Bounds on Li₂H₂⁶⁺ (square, R = 0.8 bohr) carried over from other molecules

Two electrons move in the continuum around fixed nuclei: Li(1), H(1), Li(2) and H(2) go round a square of side R, where R = 0.8. In atomic units Ĥ = h₁ + h₂ + 1/r₁₂, with h = −∇²/2 − 3/r_Li(1) − 1/r_H(1) − 3/r_Li(2) − 1/r_H(2). Energies omit the nuclear repulsion, 4·3/0.8 + 1/1.1314 + 9/1.1314 ≈ 23.839. The point group is D2h, with Li(1) at (0.57, 0, 0), H(1) at (0, 0.57, 0), Li(2) at (−0.57, 0, 0) and H(2) at (0, −0.57, 0). How well do certified results for other charges and sizes bound the energy E of its lowest singlet and triplet, with no new integral?

Bounds are rounded outwards (lower ones down, upper ones up), with L/κ and its weighted sum rounded down and the cost of missing charge up. Percentages come from the printed numbers.

Let another molecule have the certified lower bound L, and fit on some of these centres when enlarged κ times. Scaling gives κT − ΣZ/r + 1/r₁₂ ≥ L/κ with its charges Z, where T is the kinetic energy. Averaging over equivalent placings shares those charges out. From a library of solved molecules of comparable charge and size, a linear program picks some, with weights w that use no more repulsion than Ĥ has (Σw ≤ 1), and leave a share t = 1 − Σwκ ≥ 0 of T. If charges totalling z are missing once w is rounded down, they and tT are bounded like a hydrogenic atom, which costs z²/t for singlets and 5z²/(8t) for triplets. Then E is at least Σ wL/κ less that cost. Each row names a molecule, its charges and the centres that it is put on, and κ is the first two centres' distance here over that in the molecule (rounded up if irrational).

singlets of diatomics | L | κ | Z at Li(1) | Z at H(1) | L/κ | w
Li₂⁴⁺ (3, 3) on Li(1), Li(2) | −13.512 | 1.131371/1.25 ≈ 0.9051 | 3 | 0 | −14.929 | 0.368
Li₂⁴⁺ (3, 3) on H(1), H(2) | −13.512 | 1.131371/1.25 ≈ 0.9051 | 0 | 3 | −14.929 | 0.155
B₂⁸⁺ (5, 5) on Li(1), Li(2) | −32.327 | 1.131371/1.25 ≈ 0.9051 | 5 | 0 | −35.717 | 0.379
CB⁹⁺ (6, 5) on H(1), H(2) | −51.191 | 1.131371/0.6 ≈ 1.88562 | 0 | 5.5 | −27.149 | 0.096
weighted sum |  | 0.99741972 | 2.999 | 0.993 | −23.9510 | 0.998

With z = 2·0.001 + 2·0.007 and t = 0.00258028, E ≥ −23.9510 − 0.0993 = −24.0503.

singlets of up to three centres | L | κ | Z at Li(1) | Z at H(1) | L/κ | w
He₂H³⁺ (2, 1, 2) on Li(1), H(1), Li(2) | −7.726 | 0.8/1.25 = 0.64 | 2 | 0.5 | −12.072 | 0.3125
Li₂He⁶⁺ (3, 2, 3) on Li(1), H(1), Li(2) | −17.577 | 0.8/1 = 0.8 | 3 | 1 | −21.972 | 0.375
Be₂Li⁹⁺ (4, 3, 4) on Li(1), H(1), Li(2) | −42.540 | 0.8/0.5 = 1.6 | 4 | 1.5 | −26.588 | 0.3125
weighted sum |  | 1 | 3 | 1 | −20.3208 | 1

No charge is missing, so E ≥ −20.3208.

singlets of up to four centres | L | κ | Z at Li(1) | Z at H(1) | L/κ | w
Be₂H⁷⁺ (4, 1, 4) on Li(1), H(1), Li(2) | −32.285 | 0.8/0.5 = 1.6 | 4 | 0.5 | −20.179 | 0.151
C₂¹⁰⁺ (6, 6) on Li(1), Li(2) | −62.516 | 1.131371/0.5 ≈ 2.26275 | 6 | 0 | −27.629 | 0.146
He₂H₂⁴⁺ (2, 1, 2, 1) on Li(1), H(1), Li(2), H(2) | −8.437 | 0.8/1.5 = 8/15 | 2 | 1 | −15.820 | 0.591
Li₄¹⁰⁺ (3, 3, 3, 3) on Li(1), H(1), Li(2), H(2) | −32.230 | 0.8/0.8 = 1 | 3 | 3 | −32.230 | 0.111
weighted sum |  | 0.9981615 | 2.995 | 0.9995 | −20.0081 | 0.999

With z = 2·0.005 + 2·0.0005 and t = 0.0018385, E ≥ −20.0081 − 0.0659 = −20.0740. From above, the library's best singlet trial function for this shape, that of He₂H₂⁴⁺ (2, 1, 2, 1) on Li(1), H(1), Li(2), H(2), with κ = 8/15, has T ≤ 3.258, 1/r₁₂ ≤ 0.688 and Σ1/r ≥ 2.317 at Li(1)/Li(2) and 1.556 at H(1)/H(2), so E ≤ 3.258/(8/15)² + (0.688 − 6·2.317 − 2·1.556)/(8/15) ≤ −19.157.

triplets of diatomics | L | κ | Z at Li(1) | Z at H(1) | L/κ | w
BeLi⁵⁺ (4, 3) on Li(1), Li(2) | −17.246 | 1.131371/1.25 ≈ 0.9051 | 3.5 | 0 | −19.055 | 0.58
Be₂⁶⁺ (4, 4) on Li(1), Li(2) | −22.842 | 1.131371/1 ≈ 1.13138 | 4 | 0 | −20.190 | 0.129
B₂⁸⁺ (5, 5) on Li(1), Li(2) | −34.001 | 1.131371/1 ≈ 1.13138 | 5 | 0 | −30.053 | 0.09
B₂⁸⁺ (5, 5) on H(1), H(2) | −34.001 | 1.131371/1 ≈ 1.13138 | 0 | 5 | −30.053 | 0.2
weighted sum |  | 0.99900622 | 2.996 | 1 | −22.3718 | 0.999

With z = 2·0.004 and t = 0.00099378, E ≥ −22.3718 − 0.0403 = −22.4121.

triplets of up to three centres | L | κ | Z at Li(1) | Z at H(1) | L/κ | w
He₂H³⁺ (2, 1, 2) on Li(1), H(1), Li(2) | −7.274 | 0.8/1.25 = 0.64 | 2 | 0.5 | −11.366 | 0.3125
Li₂He⁶⁺ (3, 2, 3) on Li(1), H(1), Li(2) | −16.797 | 0.8/1 = 0.8 | 3 | 1 | −20.997 | 0.375
Be₂Li⁹⁺ (4, 3, 4) on Li(1), H(1), Li(2) | −37.580 | 0.8/0.5 = 1.6 | 4 | 1.5 | −23.488 | 0.3125
weighted sum |  | 1 | 3 | 1 | −18.7658 | 1

No charge is missing, so E ≥ −18.7658.

triplets of up to four centres | L | κ | Z at Li(1) | Z at H(1) | L/κ | w
He₂H³⁺ (2, 1, 2) on Li(1), H(1), Li(2) | −7.274 | 0.8/1.25 = 0.64 | 2 | 0.5 | −11.366 | 0.592
NC¹¹⁺ (7, 6) on Li(1), Li(2) | −64.974 | 1.131371/0.5 ≈ 2.26275 | 6.5 | 0 | −28.715 | 0.17
He₂H₂⁴⁺ (2, 1, 2, 1) on Li(1), H(1), Li(2), H(2) | −8.147 | 0.8/1.5 = 8/15 | 2 | 1 | −15.276 | 0.004
Li₄¹⁰⁺ (3, 3, 3, 3) on Li(1), H(1), Li(2), H(2) | −29.341 | 0.8/0.8 = 1 | 3 | 3 | −29.341 | 0.233
weighted sum |  | 1198417/1200000 | 2.996 | 0.999 | −18.5078 | 0.999

With z = 2·0.004 + 2·0.001 and t = 1583/1200000, E ≥ −18.5078 − 0.0474 = −18.5552. From above, the library's best triplet trial function for this shape, that of He₂H₂⁴⁺ (2, 1, 2, 1) on Li(1), H(1), Li(2), H(2), with κ = 8/15, has T ≤ 4.240, 1/r₁₂ ≤ 0.523 and Σ1/r ≥ 2.510 at Li(1)/Li(2) and 1.432 at H(1)/H(2), so E ≤ 4.240/(8/15)² + (0.523 − 6·2.510 − 2·1.432)/(8/15) ≤ −17.720.

Solving this system directly shows the losses. In brackets is each bound's distance from the direct upper bound, relative to the ionization energy (the ion's ground energy, from a separate trial function, less this level's upper bound: −10.530 + 19.610 = 9.080 for ¹Ag, −10.530 + 18.233 = 7.703 for ³B₃u):

spin | direct enclosure | direct, without electron repulsion | carried lower bounds | carried upper bound
singlet | [−19.610249, −19.610219] | −21.064 (16%) | −24.0503 (49%), −20.3208 (7.8%), −20.0740 (5.1%) | −19.157 (5.0%)
triplet | [−18.2339521, −18.2339208] | −19.185 (12%) | −22.4121 (54%), −18.7658 (6.9%), −18.5552 (4.2%) | −17.720 (6.7%)

The carried bounds alone put the triplet at least 0.6018 above the singlet.